11 particles with the Yukawa repulsion exp(−5r)/r in a periodic 3D cell

11 identical classical particles lie in a periodic cell of volume 11, which is a 1 : 1 : √2 box. They and their images interact by v(r) = exp(−5r)/r. Enclose e₀, the least value of the energy per particle e.

Bounds, including those on the frustration, are rounded outwards (lower ones down, upper ones up). Gaps come from the printed bounds.

The edges are 1.981, 1.981, 2.802, and the wave exp(2πik·x) with indices (n₁ n₂ n₃) has k² = q/7.851, where q = 2n₁² + 2n₂² + n₃². Take Ewald's split v = s + w with s = ∫ exp(−τr²) exp(−6.25/τ) dτ/√(πτ) over τ > π, and let a hat denote the Fourier transform. Then e = b + ½ Σ s(r) + ½ Σ m ŵ(k). The first sum is over a particle's partners and images, averaged over particles, and the second over k ≠ 0, with m = |Σ exp(2πik·x)|²/121. The constant is b = [ŵ(0) − w(0)]/2 = 0.012788. Both sums are nonnegative, so e₀ ≥ 0.01278.

A Bravais lattice fits if its reciprocal basis has integer indices with determinant ±11. The best found are:
basis | q | first three r (partners) | ½ Σ s | ½ Σ m ŵ | e, at most
(1 −1 −2) (0 2 −1) (1 0 3) | 8, 9, 11 | 1.05 (2), 1.081 (2), 1.096 (2) | 0.00566 | 0.00286 | 0.02131
(1 0 2) (0 2 −1) (2 −1 −1) | 6, 9, 11 | 0.901 (2), 1.003 (2), 1.167 (2) | 0.009604 | 0.004210 | 0.02661
(1 0 2) (1 −1 −2) (1 2 −1) | 6, 8, 11 | 0.845 (2), 1.035 (2), 1.195 (2) | 0.01213 | 0.00464 | 0.02956
(1 −1 −1) (1 2 0) (1 0 3) | 5, 10, 11 | 0.864 (2), 0.936 (2), 1.167 (2) | 0.01335 | 0.00569 | 0.0319
None of 304 numerical descents beats the first.

Following Delsarte and Yudin, move a function g(x) = Σ g_k cos(2πk·x)/11 from the first sum to the second. Both stay nonnegative if g lies below s summed over images and g_k ≥ −ŵ(k), and the bound rises by [g₀ − g(0)]/2. Linear programs find g, and Taylor bounds on boxes prove the inequality. Gaps are relative to the 0.00852 between b and the upper bound. Unused waves have g_k = 0, so their ½ Σ m ŵ is dropped, which is listed for the best trial on the same scale. The relaxed (dual) optimum can give an unused wave an impossible m ≤ −0.002, and the first with k² < 5.5 is named.
q up to | waves | lower bound | gap | dropped | violated | seconds
2 | 6 | 0.01337 | 93% | 34% | m(1 0 1) = −0.64 | 0.2
5 | 28 | 0.01735 | 46% | 34% | m(1 0 2) = −0.16 | 0.3
9 | 58 | 0.01871 | 31% | 13% | m(0 0 4) = −0.47 | 0.7
19 | 180 | 0.02082 | 5.8% | under 0.1% | m(1 1 4) = −0.0062 | 0.8
27 | 318 | 0.02102 | 3.4% | under 0.1% | m(3 3 0) = −0.013 | 1.3
38 | 512 | 0.02102 | 3.4% | under 0.1% | m(1 1 6) = −0.064 | 0.7
So 0.02102 ≤ e₀ ≤ 0.02131.

Some waves of the best certificate, with m averaged over those related by symmetry (uncertified; 0 means zero within the solvers' tolerance):
indices | number | q | k | ŵ | ŵ + g_k | m, relaxed | m, trial
(0 0 1) | 2 | 1 | 0.357 | 0.0384 | 0.0534 | 0 | 0
(1 0 0) | 4 | 2 | 0.505 | 0.0220 | 0.0302 | 0 | 0
(1 0 1) | 8 | 3 | 0.618 | 0.0129 | 0.0167 | 0 | 0
(0 0 2) | 2 | 4 | 0.714 | 0.00769 | 0.00882 | 0 | 0
(1 1 0) | 4 | 4 | 0.714 | 0.00769 | 0.00863 | 0 | 0
(1 1 1) | 8 | 5 | 0.798 | 0.00464 | 0.00452 | 0 | 0
(1 0 2) | 8 | 6 | 0.874 | 0.00282 | 0.00151 | 0 | 0
(1 1 2) | 8 | 8 | 1.009 | 0.00107 | 0 | 0.22 | 0.25
(2 0 0) | 4 | 8 | 1.009 | 0.00107 | 0 | 0.099 | 0
(0 0 3) | 2 | 9 | 1.071 | 0.000668 | 0 | 0.10 | 0
(2 0 1) | 8 | 9 | 1.071 | 0.000668 | 0 | 0.15 | 0.25
(2 1 0) | 8 | 10 | 1.129 | 0.000418 | 0 | 0.14 | 0.25
(1 0 3) | 8 | 11 | 1.184 | 0.000262 | 0 | 0.26 | 0.25
(2 1 1) | 16 | 11 | 1.184 | 0.000262 | 0 | 0.22 | 0.13
(2 0 2) | 8 | 12 | 1.236 | 0.000165 | 0 | 0.10 | 0
(1 1 3) | 8 | 13 | 1.287 | 0.000105 | 0 | 0.15 | 0.25
(3 0 2) | 8 | 22 | 1.674 | 1.90×10⁻⁶ | 6.0×10⁻⁶ | 0 | 0.25
Over all waves, and from unrounded values, the trial's ½ Σ (ŵ + g_k) m is 2% of the gap, with 2% from (3 0 2), and its pairs' s − g is the rest.

The infinite fcc crystal has e = 0.020628. This cell provably frustrates it, by between 0.00039 and 0.00069 per particle.